A conformal image of the disc, of degree 5

The region is the image of |z| < 1 under f = z + z²/2 + z³/9 + z⁴/12 + z⁵/15. Bound the lowest eigenvalue λ of the continuum −∇² with a hard wall.

Bounds are rounded outwards (lower ones down, upper ones up). Gaps and percentages come from the printed bounds.

Here f′ = 1 + z + z²/3 + z³/3 + z⁴/3. As (1 − z)f′ = 1 − 2z²/3 − z⁵/3 has a positive real part, f is close-to-convex and so one-to-one (Kaplan). Pulled back to the disc, with z = r exp(iθ), the problem is −∇²ψ = λ|f′|²ψ. The area is π(1 + 1/2 + 1/27 + 1/36 + 1/45) ≤ 1.58704π, so with j = 2.4048255…, Faber–Krahn gives λ ≥ j²/1.58704 ≥ 3.644. The trial state 1 − r² gives λ ≤ 1/(1/6 + 1/24 + 1/540 + 1/1080 + 1/1890) ≤ 4.725. The torsion function solves −∇²w₁ = |f′|² term by term:

source | term of w₁ | ∫source×w₁/π
1 | (1 − r²)/4 | 37/216
r² | (1 − r⁴)/16 | 179/3024
r⁴/9 | (1 − r⁶)/324 | 0.003360
r⁶/9 | (1 − r⁸)/576 | 0.002046
r⁸/9 | (1 − r¹⁰)/900 | 0.001378
2r × cos θ | (r − r³)/4 × cos θ | 11/216
2r³/3 × cos θ | (r − r⁵)/36 × cos θ | 0.008613
2r⁵/9 × cos θ | (r − r⁷)/216 × cos θ | 0.001740
2r⁷/9 × cos θ | (r − r⁹)/360 × cos θ | 0.001168
2r²/3 × cos 2θ | (r² − r⁴)/18 × cos 2θ | 13/4860
2r⁴/3 × cos 2θ | (r² − r⁶)/48 × cos 2θ | 11/6720
2r⁶/9 × cos 2θ | (r² − r⁸)/270 × cos 2θ | 0.000369
2r³/3 × cos 3θ | (r³ − r⁵)/24 × cos 3θ | 1/864
2r⁵/3 × cos 3θ | (r³ − r⁷)/60 × cos 3θ | 0.000780
2r⁴/3 × cos 4θ | (r⁴ − r⁶)/30 × cos 4θ | 1/2700

The last column adds up to m₁ ≤ 0.30671. The disc with the same torsional rigidity πm₁ has a lower level (Kohler-Jobin), so λ ≥ j²/√(8m₁) ≥ 3.6919. Iterate −∇²wₙ₊₁ = |f′|²wₙ exactly, with mₙ = ∫|f′|²wₙ/π and m₀ = area/π. Then wₙ has the energy m₂ₙ₋₁/m₂ₙ, an upper bound, and the variance m₂ₙ₋₂/m₂ₙ − (m₂ₙ₋₁/m₂ₙ)². From below, Payne–Rayner's (∫ψ)² ≥ (4π/λ)∫ψ² gives λ²ⁿ⁺¹ ≥ 4/m₂ₙ, and Temple can use λ₂ ≥ 7.28, twice Faber–Krahn's bound (Krahn–Szegő).

n | m₂ₙ₋₁ | m₂ₙ | variance | Payne–Rayner | Temple | upper | Temple's gap/upper | time so far
1 | 0.30670884 | 0.079513719 | 5.0805 | 3.6915 | 2.372 | 3.85731 | 39% | 2 ms
2 | 0.021285386 | 0.0057278630 | 0.072 | 3.7052 | 3.695 | 3.7162 | 0.57% | 10 ms
3 | 0.0015428218 | 0.00041563927 | 0.002464 | 3.7072 | 3.71123 | 3.71193 | 0.019% | 50 ms

The best mixtures of the first two, three and four iterates put λ in [3.7028, 3.7125], [3.711744, 3.711769] and [3.711766, 3.711768]. Against the last upper bound, Faber–Krahn is 1.8% too low, and Kohler-Jobin 0.54%.